Weighted clusters for the spin-1/2 Heisenberg model in a field on the bilayer maple-leaf lattice, J = (1, 1, 1, 1), h = 1.5

Spins 1/2 sit on the infinite bilayer maple-leaf lattice. Its 2D cell has twelve sites (A1 to A12), and A10(0,−1) is A10 shifted by (0,−1) cells. Each cell's 36 bonds form four symmetry classes:
class 1, J₁ = 1: A1–A2, A1–A4, A2–A4, A3–A5, A3–A10, A5–A10, A6–A9, A6–A12, A7–A8, A7–A11, A8–A11, A9–A12 (in a layer, making triangles)
class 2, J₂ = 1: A1–A10(0,−1), A2–A5(1,0), A3–A4, A6–A11, A7–A9(−1,0), A8–A12(0,1) (in a layer, making dimers)
class 3, J₃ = 1: A1–A3(0,−1), A1–A5(1,0), A2–A3, A2–A10(1,0), A4–A5, A4–A10(0,−1), A6–A7, A6–A8(0,−1), A7–A12(−1,0), A8–A9(−1,0), A9–A11, A11–A12(0,1) (in a layer, making hexagons)
class 4, J₄ = 1: A1–A12, A2–A9, A3–A11, A4–A6, A5–A7, A8–A10 (rungs, making dimers)
H = Σ J Sᵢ·Sⱼ − h Σ Sᶻᵢ counts each bond once, with h = 1.5 and ħ = 1. Bound the ground-state energy per site, e.

Bounds are rounded outwards (lower ones down, upper ones up). Gaps and percentages come from the printed numbers.

Let c₁, c₂, c₃, c₄ be the means of ⟨S·S⟩ over each class and m that of ⟨Sᶻ⟩ over the sites. Then e = c₁ + 0.5 c₂ + c₃ + 0.5 c₄ − 1.5 m. Let each bond take the field 0.25 |J| from each end. One bond splits by its total Sᶻ, with levels −0.75, 0.25, 0, 0.5. Term by term, e ≥ −3 × 0.75 = −2.2500.

Any state bounds e from above. These repeat a unit along the given cell vectors, perhaps with commuting or disjoint gates on top, so that interval arithmetic can evaluate them on the infinite lattice.
optimized unit | repeated by | e ≤
24 unentangled spins | (1,2) (1,0) | −0.5501
24 spins with 72 commuting gates exp(−iθSᶻSᶻ), one a bond, in local axes | (1,2) (1,0) | −0.6717
one 16-site and one 8-site cluster | (1,2) (1,0) | −0.6612
one 16-site and one 8-site cluster joined by five 4-site gates | (1,2) (1,0) | −0.6872

For Anderson's cluster bound, spread one cell's total couplings, 12 for c₁, 6 for c₂, 12 for c₃, 6 for c₄ and −18 for m, over the matching terms in a cluster, to make an operator W. Averaged over its symmetry copies, ⟨W⟩ = 12e in the ground state, so e ≥ λ/12 for its lowest eigenvalue λ. The weights can be tuned, and other terms added with weights that cancel over equivalent places, since neither changes that average. These are six of 50 clusters tried with tuned weights, each the best trade-off of bound and simplicity in its size range, except V, picked as a weaker contrast:
I, A1 with five of its six neighbours: A1, A5(1,0), A2, A4, A10(0,−1), A12
II, A1 with its six neighbours and one further site: A1, A5(1,0), A2, A4, A10(0,−1), A3(0,−1), A12, A11(0,−1)
III, A1 with its six neighbours and three further sites: A1, A5(1,0), A2, A4, A10(0,−1), A3(0,−1), A12, A11(0,−1), A8(0,−1), A6
IV, a square with eight of its twelve neighbours: A1, A2, A9, A12, A5(1,0), A7(1,0), A4, A6, A8(1,0), A10(1,0), A3, A11
V, a class-1 triangle with six of its nine neighbours and three further sites: A1, A2, A4, A3, A5(1,0), A10(0,−1), A6, A9, A12, A11, A7(1,0), A8(0,−1)
VI, a square with ten of its twelve neighbours: A1, A2, A9, A12, A5(1,0), A7(1,0), A4, A6, A8(1,0), A10(1,0), A3, A11, A3(0,−1), A11(0,−1)

The table has certified lower bounds on e, with the number of free weights in brackets. The gap is from a row's best bound to the best trial state's energy, relative to that energy's magnitude, 0.6872.
cluster | sites | bonds by class | equal weights | tuned weights | added pair terms | added three-site terms | gap | seconds
I | 6 | 3+2+2+1 | −1.1899 | −0.9332 (9) | −0.9276 (21) | −0.9231 (35) | 34% | 0.3
II | 8 | 4+2+4+2 | −1.0130 | −0.8333 (15) | −0.8238 (41) | −0.8099 (91) | 18% | 2
III | 10 | 6+3+5+4 | −0.9393 | −0.8219 (23) | −0.8122 (79) | not run | 18% | 2
IV | 12 | 8+4+6+6 | −0.9086 | −0.8035 (16) | −0.7955 (54) | −0.7833 (208) | 14% | 49
V | 12 | 6+6+6+6 | −0.8817 | −0.8653 (2) | −0.8645 (4) | −0.8634 (8) | 26% | 2
VI | 14 | 8+4+8+7 | −0.8981 | −0.7962 (19) | −0.7861 (75) | not run | 14% | 26
On IV, tuned weights close 47% of the gap from −0.9086, added pair terms 3.6% and added three-site terms 5.5%. The 8 sites of II beat the 12 of V by 0.0535.

Number the sites of V from 1 to 12. Each row's terms share its weight evenly.
for | terms | equal weight | mean in a ground state of that W | tuned weight
c₁ | 1–2, 1–3, 2–3, 7–8, 7–9, 8–9 | 12 | −0.174 | 12
c₂ | 1–6, 2–5, 3–4, 7–10, 8–11, 9–12 | 6 | 0.028 | 6
c₃ | 1–5, 2–4, 3–6, 7–12, 8–10, 9–11 | 12 | −0.475 | 12
c₄ | 1–9, 2–8, 3–7 | 3 | −0.215 | 4.64
c₄ | 4–10, 5–11, 6–12 | 3 | −0.271 | 1.36
m | 1, 2, 3, 7, 8, 9 | −9 | 0.033 | −11.77
m | 4, 5, 6, 10, 11, 12 | −9 | 0.133 | −6.23
Equal weights let m be 0.033 on site 1 but 0.133 on the equivalent site 4. Tuning gives these two terms the weights −2.0 and −1.0, and both means become 0.080 in a mixture of the tuned W's lowest states. For total Sᶻ = −1, 0, 1, 2, 3, W's lowest levels are −8.2473, −10.3825, −10.3828, −10.0693, −9.5271, and no other sector goes below the least of them. With these rounded weights, interval Cholesky factorization proves W ≥ −10.3829, so e ≥ −0.8653.

That optimum still tells apart operators that the lattice makes equivalent. Added terms equalize the set below, the best of up to four tried, using one of the two further free weights.
added terms | mean beforehand | weight
Sᶻ₁Sᶻ₉, Sᶻ₂Sᶻ₈, Sᶻ₃Sᶻ₇ | −0.067 | −2.32
Sᶻ₄Sᶻ₁₀, Sᶻ₅Sᶻ₁₁, Sᶻ₆Sᶻ₁₂ | −0.059 | 2.32
The seven earlier weights are now 12, 6, 12, 5.73, 0.27, −11.76, −6.24. With this rounding, W ≥ −10.3736, so e ≥ −0.8645, a gain of 0.0008.

The best lower bound is the table's entry for IV with added three-site terms, whose certificate isn't printed. So −0.7833 ≤ e ≤ −0.6872, which is 0.1371 to 0.2332 below the unentangled state's −0.5501. Diagonalizing 12 sites with periods (1,0) (0,1) gives an uncertified −0.5863, which the upper bound rules out for the infinite lattice.
uncertified mean | optimum of cluster IV | best trial state | difference × coefficient in e
c₁ | −0.1498 | −0.1243 | 0.0255
c₂ | −0.0109 | −0.0054 | 0.0028
c₃ | −0.3192 | −0.2148 | 0.1044
c₄ | −0.2999 | −0.3421 | −0.0211
m | 0.1058 | 0.1163 | −0.0158
The last column adds up to 0.0958, which differs from cluster IV's gap of 0.0961 owing to rounding.

Retuning cluster IV, without added terms, at other values of h gives these bounds, beside some of its uncertified means:
h | e ≥ | m
0 | −0.7322 | 0.00
0.5 | −0.7364 | 0.02
1 | −0.7598 | 0.07
2 | −0.8702 | 0.16
2.5 | −0.9557 | 0.19
3.5 | −1.1932 | 0.29
Used as a trial state at another h, the original ground state has energy e + (−m)(h − 1.5), which can't be below that row's bound. Since e ≤ −0.6872, h = 3.5 gives m ≤ (−1.1932 + 0.6872)/(−2) ≤ 0.253 and h = 0 gives m ≥ (−0.7322 + 0.6872)/1.5 ≥ −0.030.